The order of levels in a linear-plus-quartic potential in three dimensions

(a) A particle in three dimensions has H = −∇² + V with V = r⁴/4 − r/2 (ħ²/2m = 1). Let E(n, ℓ) be the level with n radial nodes and angular momentum ℓ ≥ 0. Place E(1, 0) among the nodeless levels E(0, ℓ).
(b) As in (a), with V = 9r⁴ − r/2.

Bounds are rounded outwards (lower ones down, upper ones up). Percentages come from the rounded numbers as printed.

(a) Sector ℓ = 0. Here ∇²ψ = ψ″ + 2ψ′/r, with weight r². The harmonic potential V₀ = 25r²/16 has levels eₙ = (5/4)(4n + 3). Since
  V − V₀ + 67/20 = r⁴/4 − 25r²/16 − r/2 + 67/20 = (1/4)(r² − 27/8)² + (1/8)(r − 2)² + 3/1280 ≥ 0
min–max gives E(1, 0) ≥ 35/4 − 67/20 = 27/5.

Take φ = r² e^(−3r) and the orthogonal χ = (r − 7/6)φ. Matrix elements are taken as (g, Hh) = ∫(g′h′ + Vgh). Averaging over the normalized φ², ⟨rⁿ⁺¹⟩/⟨rⁿ⟩ = (n + 7)/6, so ⟨1/r²⟩ = 6/5, ⟨1/r⟩ = 1, ⟨r⟩ = 7/6, ⟨r²⟩ = 14/9, ⟨r³⟩ = 7/3, ⟨r⁴⟩ = 35/9, ⟨r⁵⟩ = 385/54 and ⟨r⁶⟩ = 385/27. Then
  (φ, Hφ) = ⟨r⁴/4 − r/2 + 9 − 12/r + 4/r²⟩ = 35/36 − 7/12 + 9 − 12 + 24/5 = 197/90
  (φ, Hχ) = ⟨r⁵/4 − 7r⁴/24 − r²/2 + 115r/12 − 51/2 + 20/r − 14/(3r²)⟩ = 385/216 − 245/216 − 7/9 + 805/72 − 51/2 + 20 − 28/5 = −53/1080
  (χ, Hχ) = ⟨r⁶/4 − 7r⁵/12 + 49r⁴/144 − r³/2 + 61r²/6 − 2857r/72 + 225/4 − 91/(3r) + 49/(9r²)⟩ = 385/108 − 2695/648 + 1715/1296 − 7/6 + 427/27 − 19999/432 + 225/4 − 91/3 + 98/15 = 23/15
  ‖χ‖² = ⟨r² − 7r/3 + 49/36⟩ = 14/9 − 49/18 + 49/36 = 7/36
The Ritz values solve (E − 197/90)(E − 276/35) = 2809/226800, so E(0, 0) ≤ 6347/1260 − √((3589/1260)² + 2809/226800) < 2.187 and E(1, 0) ≤ 6347/1260 + √((3589/1260)² + 2809/226800) < 7.888.

Sector ℓ = 1, where ψ = rf(r) times a harmonic and the weight is r⁴. The state f = e^(−a²r²/2) has ⟨rⁿ⁺²⟩/⟨rⁿ⟩ = (n + 5)/(2a²) and ⟨r⟩ = 8/(3√π·a), and kinetic energy 5a²/2. So ⟨H⟩ = 5a²/2 + 35/(16a⁴) − 4/(3√π·a), which has a minimum near a = 1.08, and a = 9/8 gives E(0, 1) ≤ 405/128 + 8960/6561 − 32/(27√π) < 3.862.

Sector ℓ = 3, where ψ = r³f(r) times a harmonic and the weight is r⁸. Here H ≥ inf U with U = V + div W − W² and div W = W′ + 8W/r. For W = 5r/4,
  div W = 45/4 and W² = 25r²/16
  U = r⁴/4 − 25r²/16 − r/2 + 45/4
  U − 79/10 = r⁴/4 − 25r²/16 − r/2 + 67/20 = (1/4)(r² − 27/8)² + (1/8)(r − 2)² + 3/1280 ≥ 0
so E(0, 3) ≥ 79/10 = 7.9.

So E(0, 1) < E(1, 0) < E(0, 3), with 5.400 ≤ E(1, 0) ≤ 7.888, a width of 52% of its numerical height above E(0, 0). These bounds don't place E(0, 2). Numerically (uncertified), E(1, 0) ≈ 6.6297, E(0, 0) ≈ 1.8275, E(0, 1) ≈ 3.7734, E(0, 2) ≈ 6.0248 and E(0, 3) ≈ 8.5145.

(b) Sector ℓ = 0. Here ∇²ψ = ψ″ + 2ψ′/r, with weight r². Let ξ = P exp(−∫W dr) have one node. States that vanish at ξ's node form a subspace of codimension one, on which Barta's argument works on each side, so E(1, 0) ≥ inf U with U = Hξ/ξ = V + div W − W² + (2WP′ − ∇²P)/P and div W = W′ + 2W/r. W is chosen to cancel the pole, and primes mean d/dr. Take P = r − 3/5 and W = 5r²/2 + 23r/18. Then
  2WP′ − ∇²P = 5r² + 23r/9 − 2/r = (5r + 50/9 + 10/(3r))(r − 3/5)
  V + div W − W² = 11r⁴/4 − 115r³/18 − 529r²/324 + 19r/2 + 23/6
  U = 11r⁴/4 − 115r³/18 − 529r²/324 + 29r/2 + 169/18 + 10/(3r)
  r(U − 43/2) = 11r⁵/4 − 115r⁴/18 − 529r³/324 + 29r²/2 − 109r/9 + 10/3 = (r − 4/3)²[(r − 2/3)²(11r/4 + 135/32) + 113r²/288 + 259r/648] + 527r²/1944 + 4r/729 ≥ 0
so E(1, 0) ≥ 43/2 = 21.5.

Take φ = r² e^(−6r) and the orthogonal χ = (r − 7/12)φ. Averaging over the normalized φ², ⟨rⁿ⁺¹⟩/⟨rⁿ⟩ = (n + 7)/12, so ⟨1/r²⟩ = 24/5, ⟨1/r⟩ = 2, ⟨r⟩ = 7/12, ⟨r²⟩ = 7/18, ⟨r³⟩ = 7/24, ⟨r⁴⟩ = 35/144, ⟨r⁵⟩ = 385/1728 and ⟨r⁶⟩ = 385/1728. Then
  (φ, Hφ) = ⟨9r⁴ − r/2 + 36 − 24/r + 4/r²⟩ = 35/16 − 7/24 + 36 − 48 + 96/5 = 2183/240
  (φ, Hχ) = ⟨9r⁵ − 21r⁴/4 − r²/2 + 871r/24 − 51 + 20/r − 7/(3r²)⟩ = 385/192 − 245/192 − 7/36 + 6097/288 − 51 + 40 − 56/5 = −713/1440
  (χ, Hχ) = ⟨9r⁶ − 21r⁵/2 + 49r⁴/16 − r³/2 + 439r²/12 − 22513r/288 + 225/4 − 91/(6r) + 49/(36r²)⟩ = 385/192 − 2695/1152 + 1715/2304 − 7/48 + 3073/216 − 157591/3456 + 225/4 − 91/3 + 98/15 = 5153/3840
  ‖χ‖² = ⟨r² − 7r/6 + 49/144⟩ = 7/18 − 49/72 + 49/144 = 7/144
The Ritz values solve (E − 2183/240)(E − 15459/560) = 508369/100800, so E(0, 0) ≤ 30829/1680 − √((3887/420)² + 508369/100800) < 8.83 and E(1, 0) ≤ 30829/1680 + √((3887/420)² + 508369/100800) < 27.88.

Sector ℓ = 1, where ψ = rf(r) times a harmonic and the weight is r⁴. The state f = e^(−a²r²/2) has ⟨rⁿ⁺²⟩/⟨rⁿ⟩ = (n + 5)/(2a²) and ⟨r⟩ = 8/(3√π·a), and kinetic energy 5a²/2. So ⟨H⟩ = 5a²/2 + 315/(4a⁴) − 4/(3√π·a), which has a minimum near a = 1.99, and a = 2 gives E(0, 1) ≤ 10 + 315/64 − 2/(3√π) = 955/64 − 2/(3√π) < 14.55.

Sector ℓ = 3, where ψ = r³f(r) times a harmonic and the weight is r⁸. Here H ≥ inf U with U = V + div W − W² and div W = W′ + 8W/r. For W = 4r,
  div W = 36 and W² = 16r²
  U = 9r⁴ − 16r² − r/2 + 36
  U − 227/8 = 9r⁴ − 16r² − r/2 + 61/8 = 9(r² − 9/10)² + (1/5)(r − 5/4)² + 9/400 ≥ 0
so E(0, 3) ≥ 227/8 > 28.37.

So E(0, 1) < E(1, 0) < E(0, 3), with 21.50 ≤ E(1, 0) ≤ 27.88, a width of 39% of its numerical height above E(0, 0). These bounds don't place E(0, 2). Numerically (uncertified), E(1, 0) ≈ 23.835, E(0, 0) ≈ 7.597, E(0, 1) ≈ 14.402, E(0, 2) ≈ 22.113 and E(0, 3) ≈ 30.557.